Making a bootstrap see the offset charge of a loop of three Josephson junctions

Superconducting islands 1 and 2 and the ground, 0, are joined by the junctions 1–0 (area 0.5), 1–2 (area 0.5) and 2–0 (area 0.5). A junction of the default area, 1, has capacitance C and Josephson energy 1, in units of e²/2C. A further capacitance 0.5C joins each of 1–0 and 2–0. H = 4(n − g)ᵀc⁻¹(n − g) + V, where c is the capacitance matrix in units of C, nⱼ = −i ∂/∂φⱼ counts Cooper pairs, with no cut-off, the offset charges are g = (0.3, 0.5), and
  V = −0.5 cos φ₁ − 0.5 cos φ₂ − 0.5 cos(φ₁ − φ₂).
Bound the ground energy E₀.

Bounds, including those on the charging energy, ε and the shift, are rounded outwards (lower ones down, upper ones up). Gaps and percentages come from the printed numbers.

Here c = [1.5, −0.5; −0.5, 1.5], so the charging energy at g = 0 is 3n₁² + 2n₁n₂ + 3n₂². With the offsets it is 3n₁² + 2n₁n₂ + 3n₂² − 2.8n₁ − 3.6n₂ + 1.32. With uⱼ = exp(iφⱼ), n − g has the same commutators as n, so squares alone can't prove more than the ground energy at g = 0. But charges are integers, which makes each of these products P nonnegative:
  n₁(n₁ − 1), n₂(n₂ − 1), (n₁ + n₂)(n₁ + n₂ − 1), (n₁ − n₂)(n₁ − n₂ + 1)

Subtracting
  0.7n₁(n₁ − 1) + 2n₂(n₂ − 1)
leaves the charging energy 2.3n₁² + 2n₁n₂ + n₂² − 2.1n₁ − 1.6n₂ + 1.32, which is at least 0.6319 for all real n. Its offset can only raise the energy, so E₀ ≥ 0.6319 + min ε, where ε is the local energy of any exp F under 2.3n₁² + 2n₁n₂ + n₂² + V. Take
  F = 0.14 cos φ₁ + 0.39 cos φ₂ + 0.32 cos(φ₁ − φ₂)
  ∂₁F = −0.14 sin φ₁ − 0.32 sin(φ₁ − φ₂)
  ∂₂F = −0.39 sin φ₂ + 0.32 sin(φ₁ − φ₂)
  ε = −0.16515 − 0.178 cos φ₁ − 0.16824 cos φ₂ + 0.02254 cos 2φ₁ + 0.0546 cos(φ₁ + φ₂) − 0.1386 cos(φ₁ − φ₂) + 0.07605 cos 2φ₂ + 0.05824 cos(2φ₁ − φ₂) + 0.06656 cos(2φ₁ − 2φ₂)
A sum of squares proves ε ≥ −0.5, so E₀ ≥ 0.1319. On the charge states (−1, 1), (0, 0), (0, 1), (1, 0), (1, 1),
  H = [4.52, −0.25, −0.25, 0, 0; −0.25, 1.32, −0.25, −0.25, 0; −0.25, −0.25, 0.72, −0.25, −0.25; 0, −0.25, −0.25, 1.52, −0.25; 0, 0, −0.25, −0.25, 2.92],
and the vector (0.09, 0.43, 1, 0.37, 0.14) gives E₀ ≤ 0.465.

Level L imposes ⟨O†O⟩ ≥ 0 on products of up to L of V's exponentials, or up to L − 1 and one charge, and ⟨O†PO⟩ ≥ 0 on products of up to L − 1. The duals are checked exactly. The gap is the distance to the best upper bound, relative to the shift E₀(g) − E₀(0) ≈ 0.564.

L | free moments | lower bound without P | with P | gap | seconds
1 | 20 | −0.26 | 0.14 | 0.52 | 0.02
2 | 98 | −0.1321 | 0.4255 | 0.015 | 0.3
3 | 248 | −0.13036 | 0.43365 | 2.3×10⁻⁴ | 7

A trial state with all |nⱼ| ≤ 15 gives E₀ ≤ 0.43378. At g = 0, the last bound without P and a similar trial state put E₀(0) in [−0.13036, −0.13034], so the shift lies in [0.56399, 0.56414]. At level 2 the heaviest term with P is about 1.7 O†PO, with P = n₂(n₂ − 1) and O ≈ 1 − 0.1u₂, rounded to tenths and without any smaller terms.

kept at level 2 (selected cases) | lower bound | part of the full gain
no P | −0.1321 | 0%
only ⟨P⟩ ≥ 0 | 0.2927 | 76.2%
only single islands' P | 0.4116 | 97.5%
only P = n₁(n₁ − 1) | 0.0772 | 37.5%
only P = n₂(n₂ − 1) | 0.3024 | 77.9%
only P = (n₁ + n₂)(n₁ + n₂ − 1) | −0.0615 | 12.7%
everything | 0.4255 | 100%

The last optimum without P has ⟨n⟩ = g, and its least ⟨P⟩ is ⟨n₂(n₂ − 1)⟩ = −0.22, which no integer charge allows.

As the first offset varies:

g₁ | E₀, from level 2 and a trial state
0 | [0.3435, 0.3474]
0.1 | [0.3501, 0.3556]
0.2 | [0.3764, 0.3834]
0.4 | [0.4858, 0.4949]